Whole electrons as constraints: HPNO as the N–O bond stretches, (5e, 5o)

The model geometry is planar Cs, with these bond lengths in Å: N–O 1.19; P–N 1.65; P–H 1.43. Angles: O–N–P 140°, H–P–N 92°. Dihedral: O–N–P–H 180°. From there N–O is set to r = 1.19, 2.4, 3 and 3.8 Å, the pieces moving rigidly. At each point H is the Coulomb Hamiltonian of 5 electrons in the 5 active orbitals of a ²A′ CASSCF/cc-pVDZ solution, with 13 inner orbitals (10 a′, 3 a″) kept full. This finite model is defined by its integrals in double precision, and its lower bounds say nothing about the continuum.

The active orbitals are rotated to diagonalize their Löwdin population on one side of the bond, A (O), assigned to A if that exceeds ½, and made natural within each side. At 3.8 Å, A has orbitals 1 and 2 of these (Cs labels):
1 (a′): O 2p
2 (a′): O 2p
3 (a′): on N; N 2s 59%, N 2p 40%
4 (a′): N 2p
5 (a″): π*(P–N); N 2p 41%, P 3p 37%, non-valence 22%

E(r) is H's lowest doublet eigenvalue, in millihartree (mEh) from −470.556 hartree, and the stretching energy is E(3.8 Å) − E(1.19 Å). Do the density-matrix lower bounds share out fractions of an electron, and what does it buy to forbid that?

Energy bounds are rounded outwards (lower ones down, upper ones up). The gaps and percentages that follow come from the printed numbers, and are rounded up where marked ≤.

⟨H⟩ is linear in the one- and two-electron density matrices (the moments), so its minimum under conditions that every state obeys is a lower bound, here certified in interval arithmetic. The minimizing moments are called the optimum. With annihilators a, occupations n = a†a and their total N, ⟨B†B⟩ ≥ 0 for any linear combination B of monomials aa (D), a†a† (Q) or a†a (G). For aaa (T1) or a†aa (T2), the three-electron terms cancel in ⟨B†B + BB†⟩ ≥ 0. With S_z = S = 1/2, the sum rules are ⟨X(N↑ − 3)⟩ = ⟨X(N↓ − 2)⟩ = ⟨XS₊⟩ = 0 for X = 1 or a†a.

A count K, meaning a sum of occupations with integer coefficients, has integer eigenvalues, so ⟨(K − j)(K − j − 1)⟩ ≥ 0 for every whole j. This cut is linear in the moments. It says that if ⟨K⟩ has the fractional part f, then K's variance is at least f(1 − f), where G only asks for 0.

Full CI gives a numerically exact trial state Ψ, and a stretching energy of 82.761 mEh. Each lower bound below is followed by its gap to the trial energy, as a share of that. N_A counts the active electrons on A, and is listed by its mean and variance (rounded and uncertified).
r | E ≤ | N_A in Ψ | E ≥ by DQG | its N_A | E ≥ by DQG+T1+T2 | its N_A
1.19 Å | 0.110 | 2.550, 0.541 | −0.637 (0.90%) | 2.550, 0.535 | 0.109 (≤ 0.0013%) | 2.550, 0.541
2.4 Å | 85.050 | 2.011, 0.022 | 84.386 (0.80%) | 2.012, 0.022 | 85.048 (≤ 0.0025%) | 2.011, 0.022
3 Å | 82.604 | 2.001, 0.002 | 82.015 (0.71%) | 2.001, 0.002 | 82.603 (≤ 0.0013%) | 2.001, 0.002
3.8 Å | 82.871 | 2.000, 0.000 | 82.290 (0.70%) | 2.000, 0.000 | 82.870 (≤ 0.0013%) | 2.000, 0.000
At 3.8 Å neither optimum clearly breaks the cut for N_A, but other counts can still be too sharp.

At 3.8 Å, Ψ has the leading weights |11210⟩ 0.994, |11012⟩ 0.0054 (digits are occupations), and the mean occupations 1.00, 1.00, 1.99, 1.00, 0.01. The DQG optimum has 1.00, 1.00, 1.99, 1.00, 0.01. A search over coefficients 0 and ±1 now adds, at first one at a time, cuts that are violated by over 0.001 (n with no arrow counts both spins). Each line describes the optimum under the cuts above it, only the first few are shown, and a sum marked ≈ was taken before rounding. From DQG, each line's cut is the best of up to six tried.

From DQG, where E ≥ 82.290:
K = n₃↓ + n₄↓ + n₅↑ − n₃↑ − n₅↓ has the mean 0.6624 and the variance 0.2202, below 0.6624×0.3376 = 0.2236 (in Ψ, 0.6666 and 0.2223). Imposing ⟨K(K − 1)⟩ ≥ 0 gains next to nothing.

At 2.4 Å, the orbitals are 1 [O 2p, a′], 2 [O 2p, a′], 3 [on N, a′], 4 [N 2p, a′] and 5 [π*(P–N), a″], with the first 2 on A. Ψ has the leading weights |11210⟩ 0.972, |21200⟩ 0.0096, |21110⟩ 0.0065, |11012⟩ 0.0052, and the mean occupations 1.01, 1.00, 1.98, 1.00, 0.01. The DQG optimum has 1.01, 1.00, 1.98, 1.00, 0.01.

From DQG, where E ≥ 84.386:
K = n₁↓ + n₂↓ + n₃↓ + n₄↓ + n₅↑ − n₃↑ − n₄↑ − n₅↓ has the mean 0.6621 and the variance 0.2214, below 0.6621×0.3379 = 0.2237 (in Ψ, 0.6661 and 0.2224). Imposing ⟨K(K − 1)⟩ ≥ 0 gains next to nothing.
K = n₂ − n₃↑ has the mean 0.0080 and the variance 0.0068, below 0.0080×0.9920 = 0.0079 (in Ψ, 0.0069 and 0.0076). Imposing ⟨K(K − 1)⟩ ≥ 0 gives E ≥ 84.391, with 0.8% of the gap closed so far.

The lower bounds after up to 10 such cuts each, with the share of each gap that the cut for N_A alone closes, and that all of them close (– if the search found none violated by over 0.001 at the start, or there was no gap):
r | DQG and cuts | N_A alone | all cuts | DQG+T1+T2 and cuts | N_A alone | all cuts
1.19 Å | −0.637 (0.90%) | – | – | 0.109 (≤ 0.0013%) | – | –
2.4 Å | 84.391 (0.80%) | – | 0.8% | 85.048 (≤ 0.0025%) | – | –
3 Å | 82.017 (0.71%) | – | 0.3% | 82.603 (≤ 0.0013%) | – | –
3.8 Å | 82.291 (0.70%) | – | 0.2% | 82.870 (≤ 0.0013%) | – | –

At 3.8 Å, DQG with cuts (1.4 s, the whole search included) is still looser than DQG+T1+T2 without (1.1 s). In this orbital space the stretching energy is at least 82.290 − 0.110 = 82.18 mEh by DQG, and at least 82.870 − 0.110 = 82.76 by DQG+T1+T2.